Band bottom of a hexagonal array of quantum dots with space group P321

A particle in the infinite continuum has H = −∇²/(4π²) + V. The cell is spanned by two unit vectors 120° apart and a perpendicular one of length 0.8. With centres in fractional coordinates, V = −20 in balls of radius 0.16 centred at (0.15, 3/4, 2/3), (1/4, 0.4, 2/3), (0.4, 1/4, 1/3), (0.6, 0.85, 2/3), (3/4, 0.15, 1/3) and (0.85, 0.6, 1/3); and V = 0 elsewhere. Bound its least energy E₀.

Bounds are rounded outwards (lower ones down, upper ones up), and each term in a sum's upper bound is rounded up. Percentage widths come from the printed numbers.

The balls fill f = 6×(4π/3)×0.16³/(0.8×√3/2) ≈ 0.1485864 of the cell. So ⟨V⟩ ≈ −2.972, its variance is σ² ≈ 50.6034, and −20 ≤ E₀ ≤ −2.97. Wave vectors are listed in the reciprocal basis, so exp(2πi G·r) is periodic for integers G = (h, j, l), and |G|² = (4/3)[h² + hj + j² + 1.171875l²]. The ground state is periodic, and every wave but the constant has kinetic energy t = |G|² ≥ 4/3. Temple's bound fails, since 4/3 − 20 doesn't exceed ⟨V⟩. Capping all those t at 4/3 lowers H to 4/3 + V minus 4/3 times the projector on the constant. So E is a lower bound if 4/3 + V − E is positive, with harmonic mean at least 4/3. At E = −18.88 that mean is 1/(0.1485864/(4/3 − 1.12) + 0.8514136/(4/3 + 18.88)) ≈ 1.354.

The Fourier coefficients are V(G) = V f F S, where F = 3(sin x − x cos x)/x³ at x = 2π|G| × radius, and S is the mean of exp(−2πi G·r) over the centres. Let w sum |V(G)|² over a set of equivalent G, so that by Parseval the w total σ². Off the constant, H ≥ t − 20, so by the Schur complement any E below −56/3 with Σ w/(t − 20 − E) ≤ ⟨V⟩ − E is a lower bound. Try E = −19.13, with F and w calculated from unrounded values:

G | count | t | x | F | S | w | w/(t − 0.87) ≤
(1, 0, 0) | 6 | 4/3 | 1.16 | 0.872 | −0.074 | 0.21889 | 0.473
(0, 0, 1) | 2 | 1.5625 | 1.26 | 0.851 | −0.5 | 3.19579 | 4.615
(1, 0, 1) | 6 | 139/48 | 1.71 | 0.736 | 0.389 | 4.35632 | 2.151
(0, 1, 1) | 6 | 139/48 | 1.71 | 0.736 | −0.316 | 2.86261 | 1.414
(1, 1, 0) | 6 | 4 | 2.01 | 0.650 | −0.243 + 0.363i | 4.26737 | 1.364
(2, 0, 0) | 6 | 16/3 | 2.32 | 0.555 | −0.333 | 1.8135 | 0.407
(1, 1, 1) | 12 | 5.5625 | 2.37 | 0.540 | 0.122 − 0.181i | 1.4711 | 0.314
(0, 0, 2) | 2 | 6.25 | 2.51 | 0.495 | −0.5 | 1.0833 | 0.202

The remaining 31.3345, or 62% of σ², has t ≥ 331/48 and adds at most 5.201. The total, 16.141, is under ⟨V⟩ − E ≥ 16.158, so E₀ ≥ −19.13, which is worse than −18.88.

In real space, cut out a ball of radius 0.186 around each dot, with a free (Neumann) wall, which can only lower the energy. These don't overlap, and H ≥ 0 between them. At E = −15.28 the radial solution sin(qr)/r has q ≈ 13.65, no node, and u′/u ≈ −15.86 at r = 0.16. The outer solution, with decay rate 24.56 and no slope at the wall, has the lower value −15.92 there. Joined, they make a positive u with Hu ≥ Eu, so E₀ ≥ −15.28, which is better than −18.88.

Now keep all waves below t = Λ, and write [g] for a function's matrix in them. Schur's bound subtracts ([V²] − [V]²)/(Λ − 20 − E) from [V]. Capping the kinetic energy at Λ replaces [V] by [1/(Λ + V − E)]⁻¹ − Λ + E, since a positive g is at least [1/g]⁻¹. Either way, E is a lower bound if t plus that matrix has no eigenvalue below E.

waves | Λ | Ritz (upper) | Schur | capped | width/(⟨V⟩ − E₀) | time
1 | 4/3 | −2.97 | −21.42 | −18.88 | 149% | 3 ms
21 | 4 | −5.96 | −21.97 | −17.02 | 103% | 5 ms
47 | 6.90 | −8.72 | −20.94 | −15.66 | 65% | 9 ms
149 | 14.1 | −12.77 | −16.67 | −14.43 | 16% | 57 ms
393 | 26.9 | −13.58 | −14.26 | −14.03 | 4.2% | 0.6 s
977 | 148/3 | −13.66 | −13.92 | −13.85 | 1.8% | 8.0 s

So −13.85 ≤ E₀ ≤ −13.66. The table's percentages take ⟨V⟩ − E₀ as 10.688. From 149 waves on, the width falls about as Λ^−1.7. The Ritz state has kinetic energy 4.7, and 92% of its weight in the balls, which fill 15%.

Second-order perturbation theory has Σw/t ≈ 0.16417 + 2.04531 + 1.50434 + 0.98853 + 1.06684 + 0.34003 + 0.26447 + 0.17333, plus at most 4.544. Its energy, in [−14.07, −9.51], isn't placed on either side of E₀ by these bounds.

At other strengths:

V scaled by | ⟨V⟩ | capped, one wave | E₀ from 393 waves
−1 | 2.97 | 0.18 | [0.652, 0.709]
0.25 | −0.74 | −3.92 | [−1.643, −1.587]
1 | −2.97 | −18.88 | [−14.03, −13.58]
4 | −11.89 | −78.87 | [−73.0, −71.4]